Which operators carry a lower bound: one B–C π bond and one C–H σ bond of the anion B[CH2-] with its H3–B–C–H5 dihedral at 120°

The anion CH₄B⁻ (SMILES B[CH2-]), turned about its B–C bond so that the dihedral H3–B–C–H5 is 120° (from 180°). Bond lengths in Å: B–C 1.43; C–H5 1.10. We keep 4 electrons in 4 atom-centred combinations of RHF/def2-SVP orbitals, and freeze the other 12. They are 1 = sp(C→H5), 2 = s(H5), 3 = p(B), 4 = p(C).

Let a_p and b_p remove an up and a down electron from orbital p, and E_pq = a_p†a_q + b_p†b_q. Then H = Σ h_pq E_pq + ½ Σ (pq|rs) (E_pq E_rs − δ_qr E_ps) is defined by these rounded integrals, with h_pq = h_qp and (pq|rs) = (qp|rs) = (rs|pq). Any others are set to zero. That can drop small repulsion integrals, apart from their mean field, which we add to h. With that and the rounding, this H is only a model of the active space. Energies are in millihartree.
h11 = −1550, h22 = −1257, h33 = −705, h44 = −1304, h12 = −409, h13 = −63, h23 = 16, h24 = −33, h34 = −80
(11|11) = 807, (11|22) = 492, (11|33) = 287, (11|44) = 561, (22|22) = 783, (22|33) = 213, (22|44) = 356, (33|33) = 469, (33|44) = 297, (44|44) = 528
(12|12) = 15, (13|13) = 2, (14|14) = 55, (24|24) = 5, (34|34) = 6
(11|12) = −2, (11|13) = −13, (11|14) = 10, (11|23) = −2, (11|24) = 4, (11|34) = −12, (22|12) = 20, (22|13) = −6, (22|14) = 9, (22|23) = −6, (22|24) = 9, (33|12) = −6, (33|14) = 5, (33|23) = 2, (33|24) = −2, (33|34) = −18, (44|12) = −11, (44|13) = −4, (44|14) = 7, (44|24) = 2, (44|34) = −4
(13|14) = −4, (14|24) = 4

E₀ is the lowest energy of this finite-basis H for N↑ = 2 up and N↓ = 2 down electrons. Write u_p = a_p†a_p and d_p = b_p†b_p for the occupations. ⟨H⟩ is linear in the moments, the expectation values of normal-ordered products, which make up the reduced density matrices (RDMs). As H is real, we can take the state to be real, so that a product and its adjoint have the same moment. We also average every state over exchanging up and down, so that ⟨d1⟩ = ⟨u1⟩ and so on. Minimizing ⟨H⟩ over all values of the moments that meet a chosen set of necessary conditions is a semidefinite program, and gives a lower bound (the variational 2-RDM method, or bootstrap).

The N-representability conditions that we impose are:
- Sum rules: ⟨(N↑ − 2)X⟩ = ⟨(N↓ − 2)X⟩ = 0, where X is 1, a_p†a_q or b_p†b_q.
- Box bounds: a product of occupations has a moment between 0 and 1, and any other moment is within ±0.5.
- ⟨A†A⟩ ≥ 0 for each single operator A that is a product of one or two creators or annihilators.
- The square O†O has ⟨O†O⟩ ≥ 0 for every real combination O of the operators in a chosen basis, so that their moment matrix ⟨A†B⟩ is positive semidefinite. It has a block for each way of changing N↑ and N↓, up to exchanging them: a†a (with b†b and 1), a†b, aa, ba, a†a†, a†b†, a and a†. Complete blocks give the P (pair), Q (hole pair) and G (particle–hole) conditions.

This H is small enough to diagonalize, so we do that first. To make a trial state, we take the main kets of the exact lowest state, and optimize and round their amplitudes. This trial state, which we don't normalize, gives an upper bound. In its kets, pq creates the singlet pair a_p†b_q† + a_q†b_p†, and pp creates a_p†b_p†.
ψ = 100|12 44⟩ + 86|12 34⟩ + 85|22 44⟩ + 83|11 44⟩ + 75|11 34⟩ + 65|22 34⟩ + 32|11 33⟩ + 32|12 33⟩ + 22|22 33⟩ + 13|23 44⟩ + 10|13 44⟩ − 7|24 33⟩ − 6|11 24⟩ − 6|14 33⟩ + 5|14 23⟩ + 4|14 22⟩ − 3|11 22⟩
Its energy is U ≈ −3482.381, and its correlation energy, counted from the determinant of its most occupied natural orbitals, is 29. The orbitals hold 1.03, 0.96, 0.65 and 1.36 electrons. By the gap we mean U minus the lower bound, and by a gain or loss a rise or fall of the lower bound. We also use E₀ to judge our progress and decide when to stop.

We start with all 101 operators in the basis. The bound is then −3483.560, and the gap is 1.179. Adding the T1 and T2 conditions as well, ⟨O†O + OO†⟩ ≥ 0 for every cubic O, would leave 0.102. The question is which of our operators the bound needs, if we let the gap grow to a limit of about 10. Choices are made before rounding, and ties or very near ties are broken arbitrarily. Gains, losses and computed bounds follow from the rounded gaps, so a very small gain or loss shows as zero. Moments, matrix entries, weights and other diagnostics are each rounded from unrounded values, so they can disagree in the last digits, or show as zero when small. Numbers are computed in floating point unless they are called proved. Proved bounds are rounded outwards, and the windows between them come from the printed numbers, as do percentages. By the minimizer we mean the optimal moments, taken near their analytic centre if they aren't unique.

Leaving aside the smallest blocks:
block | operators | gap without it | gap with no other block
a†a | 33 | 22.85 | 13.29
a†b | 16 | 3.56 | 122.6
aa | 6 | 1.179 | 684
ba | 16 | 2.084 | 456
a†a† | 6 | 1.179 | 684
a†b† | 16 | 2.034 | 450

The dual solution is a certificate: it writes ⟨H⟩ as the bound plus nonnegative terms, such as weighted squares. A term's slack is its value in ψ, so the slacks add up to the gap and show where the bound, or ψ, falls short. In a tight certificate, an operator's square can therefore have a large weight only if the operator nearly annihilates ψ. A certificate's split into squares isn't unique, so squares that we quote in different places can come from different splits.

These are some of the certificate's main squares:
weight | operator | slack
420 | u2 + 0.67 d2 − 0.35 a2†a1 − 0.94 + … | 0.16
365 | d1 − 0.4 b1†b2 + 0.3 b2†b1 − 0.58 + … | 0.15
312 | u1 − 0.54 a1†a2 + 0.42 a2†a1 − 0.25 d2 + … | 0.10
192 | d2 − 0.55 b2†b1 + 0.47 b1†b2 − 0.51 + … | 0.05
180 | a1†b1 − 0.8 a1†b2 + 0.59 a2†b1 − 0.15 a2†b2 + … | 0.06
The operator u2 − a2†a1 takes an electron from the antibonding combination of s(H5) and sp(C→H5), φ2 − φ1 (where φ_p is orbital p), which holds only 0.010 up electrons. So its square averages to only 0.018 in ψ, against 0.48 for u2 alone.
The operator d1 − b1†b2 takes an electron from the antibonding combination of sp(C→H5) and s(H5), φ1 − φ2, which holds only 0.010 down electrons. So its square averages to only 0.018 in ψ, against 0.52 for d1 alone.
The operator u1 − a1†a2 takes an electron from the antibonding combination of sp(C→H5) and s(H5), φ1 − φ2, which holds only 0.010 up electrons. So its square averages to only 0.018 in ψ, against 0.52 for u1 alone.

We first remove the whole of blocks aa, a and a†, which leaves a gap of 1.179. We then try removing each operator in turn, and drop a2†a4, a4†a2, u4, d4, a1†b3, a4†b1, b3a1, b4a1, b3a2, b4a2, b2a3, b1a4, a1†a3†, a1†a4† and a2†a3†, which add little. That leaves a gap of 1.226. From here we remove one operator at a time. Removing an operator is like adding an infinite ε to its diagonal entry in the moment matrix. As ε grows, the bound falls at the rate Z, the operator's diagonal entry in the certificate's Gram matrix. But Z shrinks as other operators take over, at first over the range r = −Z/(dZ/dε). So Zr is a rough guide to the loss. It is usually too low, and far too low if the others can't take over fully. One extra solve gives Z and r for every operator, from the interior-point solver's Hessian on the central path at a barrier weight of gap/200. The first time, we try every removal by solving again. After that we try the four with the least Zr, five at random, and those that lost least when last tried. We take the one that loses least, and the tables show it with a random sample of the others that we tried.

Next we remove these, with the gap after each: a3†b4† → 1.227; a2†b3 → 1.232; a1†a3 → 1.240; b2a4 → 1.248; a4†a3 → 1.259; b3a4 → 1.271; a3†b1† → 1.284; a3†b2† → 1.300; a4†b2† → 1.313; a2†b1† → 1.330.

With 62 operators left, the gap is 1.330. We try 14 removals, and show 8.
operator | Z | r | Zr | loss
a2†a1 | 89 | 0.00016 | 0.014 | 0.038
b1†b2 | 175 | 0.00022 | 0.039 | 0.342
b1†b3 | 43 | 0.0090 | 0.39 | 0.697
a1†b4 | 1.9 | 0.0093 | 0.018 | 0.037
a2†b1 | 113 | 0.0014 | 0.16 | 0.571
a3†b2 | 2.2 | 0.0072 | 0.016 | 0.023
b2a1 | 46 | 0.00059 | 0.027 | 0.041
b1a2 | 61 | 0.0017 | 0.10 | 0.359
We remove a3†b2, which moves an electron from s(H5) to p(B) and flips its spin.

With 61 operators left, the gap is 1.353. We try 12 removals, and show 6.
operator | Z | r | Zr | loss
a1†a2 | 111 | 0.00012 | 0.013 | 0.035
a3†a1 | 10 | 0.0016 | 0.016 | 0.038
a1†b4 | 1.7 | 0.0092 | 0.016 | 0.033
a4†b2 | 1.2 | 0.016 | 0.019 | 0.024
a4†b4 | 18 | 0.0012 | 0.022 | 5.59
b1a2 | 63 | 0.0018 | 0.11 | 0.366
We remove a4†b2, which moves an electron from s(H5) to p(C) and flips its spin.

Next we remove these, with the gap after each: a3†a1 → 1.410; a1†b3† → 1.431.

With 58 operators left, the gap is 1.431. We try 12 removals, and show 8.
operator | Z | r | Zr | loss
a1†a2 | 90 | 0.00019 | 0.017 | 0.218
a2†a1 | 77 | 0.00019 | 0.015 | 0.053
a1†b4 | 2.0 | 0.013 | 0.026 | 0.065
a2†b2 | 93 | 0.00044 | 0.041 | 5.56
a2†b4 | 1.6 | 0.015 | 0.024 | 0.057
a1†b1† | 74 | 0.0018 | 0.13 | 0.662
a1†b4† | 4.9 | 0.0035 | 0.017 | 0.020
a2†b4† | 5.1 | 0.0032 | 0.016 | 0.032
We remove a1†b4†, which puts a pair into sp(C→H5) and p(C).
The new minimizer has ⟨u3⟩ = 0.3254 (0.3230 in ψ) and ⟨a1†b4†b3a4⟩ = −0.0052 (−0.0031 in ψ; coefficient 0 in ⟨H⟩). For A = a4†b3†, B = a3†b3†, C = a1†b4† and D = a2†b4†,
⟨A†A⟩ = 1 − ⟨u3⟩ − ⟨u4⟩ + ⟨u3d4⟩ = 0.2807
⟨A†B⟩ = −⟨a3†a4⟩ + ⟨d3a3†a4⟩ = −0.32946, ⟨B†B⟩ = 1 − 2⟨u3⟩ + ⟨u3d3⟩ = 0.3912
⟨A†C⟩ = ⟨a1†b4†b3a4⟩ = −0.00524, ⟨B†C⟩ = ⟨a1†b4†b3a3⟩ = 0.01503, ⟨C†C⟩ = 1 − ⟨u1⟩ − ⟨u4⟩ + ⟨u1d4⟩ = 0.1436
⟨A†D⟩ = ⟨a2†b4†b3a4⟩ = −0.02226, ⟨B†D⟩ = ⟨a2†b4†b3a3⟩ = 0.01020, ⟨C†D⟩ = −⟨a1†a2⟩ + ⟨d4a1†a2⟩ = −0.1564, ⟨D†D⟩ = 1 − ⟨u2⟩ − ⟨u4⟩ + ⟨u2d4⟩ = 0.1794
So O = A + 0.8B + 0.7C + 0.7D has ⟨O†O⟩ = −0.0013, against 0.0050 in ψ.

Next we remove a2†b4†, which leaves a gap of 1.477.

With 56 operators left, the gap is 1.477. We try 17 removals, and show 6.
operator | Z | r | Zr | loss
a3†a4 | 3.2 | 0.0077 | 0.025 | 0.103
b3†b1 | 32 | 0.0088 | 0.28 | 0.668
b2a1 | 49 | 0.00057 | 0.028 | 0.026
b2a2 | 22 | 0.0011 | 0.024 | 0.229
a2†b3† | 0.79 | 0.11 | 0.087 | 0.168
a4†b1† | 1.0 | 0.051 | 0.051 | 0.081
We remove b2a1, which takes a pair from sp(C→H5) and s(H5).
The new minimizer has ⟨a1†b1†b4a4⟩ = −0.0062 (−0.0030 in ψ; coefficient 110 in ⟨H⟩, counting every term with this moment), ⟨a1†b2†b4a4⟩ = 0.0063 (0.0035 in ψ; coefficient 16 in ⟨H⟩), ⟨a1†b2†b4a3⟩ = 0 (0.0023 in ψ; coefficient 0 in ⟨H⟩), ⟨u1d1⟩ = 0.2209, ⟨u1d2⟩ = 0.2932, ⟨u3d4⟩ = 0.2841, ⟨u4d4⟩ = 0.396, ⟨d1a1†a2⟩ = 0.2534, ⟨d4a3†a4⟩ = 0.3314 and ⟨a1†b1†b4a3⟩ = −0.0020. For O = b1a1 − 0.9 b2a1 − 0.7 b4a3 + 0.6 b4a4,
⟨O†O⟩ = ⟨u1d1⟩ + 0.81⟨u1d2⟩ + 0.49⟨u3d4⟩ + 0.36⟨u4d4⟩ − 1.8⟨d1a1†a2⟩ − 1.4⟨a1†b1†b4a3⟩ + 1.2⟨a1†b1†b4a4⟩ + 1.26⟨a1†b2†b4a3⟩ − 1.08⟨a1†b2†b4a4⟩ − 0.84⟨d4a3†a4⟩ = 0.7402 (diagonal) − 0.7459 (cross terms) = −0.0057, against 0.0027 in ψ.

With 55 operators left, the gap is 1.503. We try 15 removals, and show 6.
operator | Z | r | Zr | loss
a1†a2 | 92 | 0.00017 | 0.016 | 0.194
a2†b4 | 1.8 | 0.016 | 0.029 | 0.111
b2a2 | 18 | 0.0013 | 0.023 | 0.232
a1†a2† | 127 | 0.0010 | 0.13 | 0.302
a3†b3† | 17 | 0.0064 | 0.11 | 0.112
a4†b1† | 1.0 | 0.052 | 0.052 | 0.087
We remove a4†b1†, which puts a pair into sp(C→H5) and p(C). That makes d2 matter more: its loss rises from 0.838 to 1.221.

Next we remove a3†b3†, which leaves a gap of 1.617.

With 53 operators left, the gap is 1.617. We try 11 removals, and show 7.
operator | Z | r | Zr | loss
a1†a2 | 94 | 0.00016 | 0.015 | 0.145
a2†a1 | 73 | 0.00024 | 0.018 | 0.117
b4†b2 | 11 | 0.0049 | 0.054 | 0.098
a1†b2 | 120 | 0.0015 | 0.18 | 1.272
a1†b4 | 2.3 | 0.014 | 0.032 | 0.098
a2†b4 | 1.6 | 0.014 | 0.022 | 0.068
a4†b3† | 6.2 | 0.019 | 0.12 | 0.460
We remove a2†b4, which moves an electron from p(C) to s(H5) and flips its spin.
The new minimizer has ⟨a1†b3†b4a4⟩ = −0.017 (−0.009 in ψ; coefficient 0 in ⟨H⟩) and ⟨a2†b3†b4a4⟩ = −0.014 (−0.007 in ψ; coefficient 0 in ⟨H⟩). For A = a4†b3, B = a1†b4, C = a2†b4 and D = a4†b4,
⟨A†A⟩ = ⟨u3⟩ − ⟨u3d4⟩ = 0.0418
⟨A†B⟩ = −⟨a1†b3†b4a4⟩ = 0.0168, ⟨B†B⟩ = ⟨u4⟩ − ⟨u1d4⟩ = 0.342
⟨A†C⟩ = −⟨a2†b3†b4a4⟩ = 0.0144, ⟨B†C⟩ = −⟨d4a1†a2⟩ = −0.332, ⟨C†C⟩ = ⟨u4⟩ − ⟨u2d4⟩ = 0.340
⟨A†D⟩ = ⟨a3†a4⟩ − ⟨d4a3†a4⟩ = 0.105, ⟨B†D⟩ = −⟨d4a1†a4⟩ = 0.010, ⟨C†D⟩ = −⟨d4a2†a4⟩ = 0.029, ⟨D†D⟩ = ⟨u4⟩ − ⟨u4d4⟩ = 0.28
So O = A − 0.6B − 0.6C − 0.3D has ⟨O†O⟩ = −0.013, against 0.0054 in ψ.

Next we remove these, with the gap after each: a1†b4 → 1.758; a2†a1 → 1.841.

With 50 operators left, the gap is 1.841. We try 13 removals, and show 8.
operator | Z | r | Zr | loss
a1†a2 | 49 | 0.0012 | 0.059 | 0.267
a3†a4 | 3.7 | 0.012 | 0.044 | 0.359
b1†b2 | 252 | 0.0040 | 1.0 | 1.85
b4†b1 | 24 | 0.0051 | 0.12 | 0.294
b4†b2 | 16 | 0.0082 | 0.13 | 0.530
a2†b2 | 24 | 0.0019 | 0.046 | 5.44
a2†b2† | 10 | 0.0085 | 0.085 | 0.198
a2†b3† | 0.37 | 0.15 | 0.056 | 0.090
We remove a2†b3†, which puts a pair into s(H5) and p(B).

With 49 operators left, the gap is 1.931. We try 12 removals, and show 9.
operator | Z | r | Zr | loss
a1†a2 | 41 | 0.0011 | 0.045 | 0.274
a1†a4 | 16 | 0.026 | 0.42 | 0.929
a3†a4 | 1.9 | 0.011 | 0.021 | 0.269
b4†b1 | 22 | 0.0051 | 0.11 | 0.292
b4†b3 | 95 | 0.016 | 1.5 | 5.14
a3†b1 | 2.0 | 0.13 | 0.26 | 0.473
a4†b4 | 8.1 | 0.0053 | 0.043 | 5.83
b1a3 | 1.8 | 0.12 | 0.22 | 0.378
a2†b2† | 12 | 0.0093 | 0.11 | 0.341
We remove a3†a4, which moves an electron from p(C) to p(B).
The new minimizer has ⟨a1†b3†b4a2⟩ = 0.252 (0.228 in ψ; coefficient 0 in ⟨H⟩) and ⟨d2a3†a4⟩ = 0.185 (0.207 in ψ; coefficient 0 in ⟨H⟩). For A = b2†b1, B = d2, C = u3 and D = a3†a4,
⟨A†A⟩ = ⟨u1⟩ − ⟨u1u2⟩ = 0.514
⟨A†B⟩ = ⟨a1†a2⟩ = 0.4880, ⟨B†B⟩ = ⟨u2⟩ = 0.482
⟨A†C⟩ = ⟨d3a1†a2⟩ = 0.1529, ⟨B†C⟩ = ⟨u2d3⟩ = 0.1473, ⟨C†C⟩ = ⟨u3⟩ = 0.326
⟨A†D⟩ = ⟨a1†b3†b4a2⟩ = 0.252, ⟨B†D⟩ = ⟨d2a3†a4⟩ = 0.185, ⟨C†D⟩ = ⟨a3†a4⟩ = 0.435, ⟨D†D⟩ = ⟨u4⟩ − ⟨u3u4⟩ = 0.672
So O = A − B + 0.7C − 0.5D has ⟨O†O⟩ = −0.016, against 0.034 in ψ.

With 48 operators left, the gap is 2.200. We try 10 removals, and show 6.
operator | Z | r | Zr | loss
a1†a2 | 71 | 0.0011 | 0.078 | 0.043
d1 | 448 | 0.00063 | 0.28 | 1.29
b2†b3 | 24 | 0.0079 | 0.19 | 0.398
b3†b1 | 31 | 0.017 | 0.53 | 1.18
a4†b4 | 6.8 | 0.0068 | 0.046 | 14.60
a1†a2† | 142 | 0.0011 | 0.16 | 0.212
We remove a1†a2, which moves an electron from s(H5) to sp(C→H5).
The new minimizer has ⟨a1†b3†b4a2⟩ = 0 (0.23 in ψ; coefficient 0 in ⟨H⟩) and ⟨a1†b4†b3a2⟩ = 0 (0.20 in ψ; coefficient 0 in ⟨H⟩). For A = u1, B = a1†a2, C = b4†b3 and D = b3†b4,
⟨A†A⟩ = ⟨u1⟩ = 0.51
⟨A†B⟩ = ⟨a1†a2⟩ = 0.49, ⟨B†B⟩ = ⟨u2⟩ − ⟨u1u2⟩ = 0.48
⟨A†C⟩ = ⟨d1a3†a4⟩ = 0.25, ⟨B†C⟩ = ⟨a1†b3†b4a2⟩ = 0, ⟨C†C⟩ = ⟨u3⟩ − ⟨u3u4⟩ = 0.32
⟨A†D⟩ = ⟨d1a3†a4⟩ = 0.25, ⟨B†D⟩ = ⟨a1†b4†b3a2⟩ = 0, ⟨C†D⟩ = 0, ⟨D†D⟩ = ⟨u4⟩ − ⟨u3u4⟩ = 0.67
So O = A − 0.8B − 0.6C − 0.3D has ⟨O†O⟩ = −0.24, against 0.12 in ψ.

With 47 operators left, the gap is 2.243. We try 12 removals, and show 5.
operator | Z | r | Zr | loss
d1 | 484 | 0.00065 | 0.31 | 1.71
b3†b4 | 13 | 0.046 | 0.60 | 1.02
a1†a2† | 155 | 0.0012 | 0.19 | 0.281
a2†a4† | 5.4 | 0.039 | 0.21 | 0.281
a2†b2† | 14 | 0.0081 | 0.11 | 0.381
We remove a1†a2†, which puts a pair into sp(C→H5) and s(H5). That makes the constant matter more: its loss rises from 1.66 to 2.28.
The new minimizer has ⟨a1†a2†a4a3⟩ = 0.0015 (−0.0011 in ψ; coefficient 0 in ⟨H⟩) and ⟨u3⟩ = 0.327 (0.323 in ψ). For A = a1†a2†, B = a3†a4† and C = a2†a4†,
⟨A†A⟩ = 1 − ⟨u1⟩ − ⟨u2⟩ + ⟨u1u2⟩ = 0.0040
⟨A†B⟩ = ⟨a1†a2†a4a3⟩ = 0.0015, ⟨B†B⟩ = 1 − ⟨u3⟩ − ⟨u4⟩ + ⟨u3u4⟩ = 0.0013
⟨A†C⟩ = ⟨a1†a4⟩ − ⟨u2a1†a4⟩ = −0.026, ⟨B†C⟩ = −⟨a2†a3⟩ + ⟨u4a2†a3⟩ = 0.009, ⟨C†C⟩ = 1 − ⟨u2⟩ − ⟨u4⟩ + ⟨u2u4⟩ = 0.17
So O = A − 0.9B + 0.2C has ⟨O†O⟩ = −0.0045, against 0.00020 in ψ.

Next we remove these, with the gap after each: a2†a4† → 2.524; a3†a4† → 2.524; a2†b2† → 2.709.

With 43 operators left, the gap is 2.709. We try 13 removals, and show 9.
operator | Z | r | Zr | loss
a3†a2 | 5.6 | 0.023 | 0.13 | 0.41
b2†b3 | 29 | 0.010 | 0.29 | 0.53
b2†b4 | 28 | 0.014 | 0.39 | 0.53
d3 | 184 | 0.014 | 2.6 | 3.77
a3†b1 | 1.6 | 0.16 | 0.26 | 0.38
a3†b3 | 19 | 0.0063 | 0.12 | 12.23
a3†b4 | 19 | 0.012 | 0.23 | 1.17
a4†b4 | 9.2 | 0.0053 | 0.049 | 14.54
b2a2 | 33 | 0.0019 | 0.063 | 5.35
We remove a3†b1, which moves an electron from sp(C→H5) to p(B) and flips its spin.
The new minimizer has ⟨a1†b2†b1a2⟩ = 0.2922 (0.2897 in ψ; coefficient 30 in ⟨H⟩) and ⟨a1†b1†b3a2⟩ = 0 (0.023 in ψ; coefficient 0 in ⟨H⟩). For A = a1†b1, B = a2†b2, C = a1†b2 and D = a3†b1,
⟨A†A⟩ = ⟨u1⟩ − ⟨u1d1⟩ = 0.2943
⟨A†B⟩ = −⟨a1†b2†b1a2⟩ = −0.2922, ⟨B†B⟩ = ⟨u2⟩ − ⟨u2d2⟩ = 0.2957
⟨A†C⟩ = ⟨a1†a2⟩ − ⟨d1a1†a2⟩ = 0.2349, ⟨B†C⟩ = −⟨d2a1†a2⟩ = −0.2325, ⟨C†C⟩ = ⟨u2⟩ − ⟨u1d2⟩ = 0.1884
⟨A†D⟩ = −⟨d1a1†a3⟩ = −0.031, ⟨B†D⟩ = −⟨a1†b2†b3a2⟩ = −0.019, ⟨C†D⟩ = −⟨a1†b1†b3a2⟩ = 0, ⟨D†D⟩ = ⟨u1⟩ − ⟨u1d3⟩ = 0.34
So O = A + 0.6B − 0.55C + 0.1D has ⟨O†O⟩ = −0.0029, against 0.0029 in ψ.

With 42 operators left, the gap is 3.09. We try 12 removals, and show 6.
operator | Z | r | Zr | loss
u1 | 136 | 0.0011 | 0.15 | 8.02
a3†a2 | 7.3 | 0.019 | 0.14 | 0.31
a4†a1 | 19 | 0.013 | 0.25 | 0.57
d1 | 536 | 0.00058 | 0.31 | 1.51
b4†b2 | 21 | 0.0076 | 0.16 | 0.64
b1a3 | 2.8 | 0.13 | 0.36 | 0.58
We remove a3†a2, which moves an electron from s(H5) to p(B).

With 41 operators left, the gap is 3.40. We try 10 removals, and show 7.
operator | Z | r | Zr | loss
a4†a1 | 4.6 | 0.038 | 0.17 | 0.46
b1†b4 | 90 | 0.014 | 1.3 | 1.33
a1†b1 | 95 | 0.0023 | 0.22 | 26.39
a1†b2 | 104 | 0.0042 | 0.44 | 1.06
a3†b3 | 10 | 0.013 | 0.13 | 12.00
b2a2 | 46 | 0.0020 | 0.092 | 5.08
b1a3 | 2.4 | 0.13 | 0.31 | 0.51
We remove a4†a1, which moves an electron from sp(C→H5) to p(C).

With 40 operators left, the gap is 3.86. We try 16 removals, and show 8.
operator | Z | r | Zr | loss
a2†a3 | 37 | 0.023 | 0.85 | 1.71
b2†b3 | 42 | 0.0075 | 0.32 | 0.55
b2†b4 | 39 | 0.021 | 0.82 | 0.86
b4†b1 | 51 | 0.014 | 0.71 | 1.84
a2†b1 | 107 | 0.0056 | 0.60 | 1.66
a3†b3 | 9.4 | 0.015 | 0.14 | 12.01
a3†b4 | 18 | 0.012 | 0.22 | 1.51
b1a3 | 2.4 | 0.13 | 0.31 | 0.50
We remove b1a3, which takes a pair from sp(C→H5) and p(B). That makes d1 matter more: its loss rises from 3.75 to 5.22.
The new minimizer has ⟨a1†b1†b3a3⟩ = −0.013 (0.000 in ψ; coefficient 4 in ⟨H⟩), ⟨u3d3⟩ = 0.0412 (0.0432 in ψ), ⟨d3a1†a3⟩ = 0.022 (0.013 in ψ; coefficient 0 in ⟨H⟩), ⟨u1d1⟩ = 0.22, ⟨u1d3⟩ = 0.18, ⟨u3d4⟩ = 0.285, ⟨d1a1†a3⟩ = 0.04, ⟨d3a1†a4⟩ = −0.006, ⟨d3a3†a4⟩ = 0.1073 and ⟨a1†b1†b4a3⟩ = 0.002. For O = b3a3 − 0.4 b4a3 + 0.1 b1a1 − 0.1 b1a3,
⟨O†O⟩ = ⟨u3d3⟩ + 0.16⟨u3d4⟩ + 0.01⟨u1d1⟩ + 0.01⟨u1d3⟩ − 0.8⟨d3a3†a4⟩ + 0.2⟨a1†b1†b3a3⟩ − 0.2⟨d3a1†a3⟩ − 0.08⟨a1†b1†b4a3⟩ + 0.08⟨d3a1†a4⟩ − 0.02⟨d1a1†a3⟩ = 0.0908 (diagonal) − 0.0943 (cross terms) = −0.0035, against 0.0024 in ψ.

Next we remove b2†b3, which leaves a gap of 4.86.

With 38 operators left, the gap is 4.86. We try 16 removals, and show 7.
operator | Z | r | Zr | loss
a1†a4 | 21 | 0.061 | 1.3 | 1.65
b3†b2 | 15 | 0.011 | 0.17 | 0.72
b3†b4 | 16 | 0.059 | 0.94 | 1.76
a1†b1 | 82 | 0.0033 | 0.27 | 27.0
b1a2 | 58 | 0.0074 | 0.43 | 1.69
b2a2 | 35 | 0.0023 | 0.081 | 5.00
a4†b3† | 7.4 | 0.040 | 0.30 | 0.68
We remove a4†b3†, which puts a pair into p(B) and p(C).

Next we remove these, with the gap after each: b3†b2 → 6.10; b4a3 → 7.12.

With 35 operators left, the gap is 7.12. We try 16 removals, and show 7.
operator | Z | r | Zr | loss
u3 | 39 | 0.15 | 5.9 | 45.6
d1 | 678 | 0.0050 | 3.4 | 10.74
b1†b3 | 69 | 0.050 | 3.5 | 17.24
b3†b4 | 17 | 0.056 | 1.0 | 1.93
a1†b1 | 30 | 0.0052 | 0.16 | 27.1
a1†b2 | 39 | 0.0077 | 0.30 | 2.40
b1a2 | 88 | 0.011 | 1.0 | 1.11
We remove b1a2, which takes a pair from sp(C→H5) and s(H5).

Every removal that we try now would take the gap past our limit, so we stop. A check of all the removals shows that the cheapest, of b3a3, would raise it to 10.13. We end with these 34 operators, for which the bound is −3490.61 and the gap is 8.23:
Block a†a: all but a1†a2, a1†a3, a2†a1, a2†a4, a3†a1, a3†a2, a3†a4, a4†a1, a4†a2, a4†a3, u4, b2†b3, b3†b2 and d4
Block a†b: a1†b1, a1†b2, a2†b1, a2†b2, a3†b3, a3†b4, a4†b3, a4†b4
Block ba: b1a1, b2a2, b3a3, b4a4
Block a†b†: a1†b1†, a1†b2†, a4†b4†

Losses don't add. Two operators that can stand in for each other lose more together than the sum, and two that need each other lose less. We try a random 40 of the 376 pairs that share an orbital or a block. These are the three that lose most relative to the sum, the two that lose least, and two more at random:
A | B | without A | without B | without both
a2†a3 | a1†b2† | 19.03 | 13.12 | 32.5
b1†b2 | a2†b1 | 28.2 | 18.88 | 190.2
b1†b3 | a2†b1 | 18.00 | 18.88 | 38.9
b2†b4 | b4†b2 | 4.29 | 10.49 | 40.5
b3†b4 | b4†b3 | 2.28 | 9.72 | 20.59
b1a1 | b4a4 | 3.82 | 4.50 | 6.12
a1†b1† | a4†b4† | 19.65 | 28.0 | 28.0

The sum-of-squares certificate for the conditions that we chose, rounded to rational numbers and verified in exact arithmetic, proves E₀ ≥ −3490.62. These are some of its main squares:
weight | operator | slack
758 | d1 − 0.44 b1†b2 + 0.35 b2†b1 − 0.47 + … | 1.0
729 | d2 + 0.53 b1†b2 − 0.46 b2†b1 − 0.86 + … | 0.7
189 | d3 + 0.79 b4†b3 + 0.39 u3 − 0.46 + … | 0.3
134 | a2†b1 + 0.71 a1†b1 − 0.41 a2†b2 − 0.33 a1†b2 + … | 0.2
132 | b1†b4 + 0.67 b2†b4 − 0.57 b4†b2 − 0.48 b1†b3 + … | 2.4
83 | a1†b1† + 0.76 a1†b2† + 0.51 a4†b4† | 1.3
The operator b1†b2 − d1 takes an electron from the antibonding combination of s(H5) and sp(C→H5), φ2 − φ1, which holds only 0.010 down electrons. So its square averages to only 0.018 in ψ, against 0.48 for b1†b2 alone.

With the trial state, we have proved −3490.62 ≤ E₀ ≤ −3482.38, a window of 8.24, or 28% of ψ's correlation energy. Our earlier diagonalization gave E₀ ≈ −3482.48, so the lower bound is off by 8.14 and the upper by 0.10.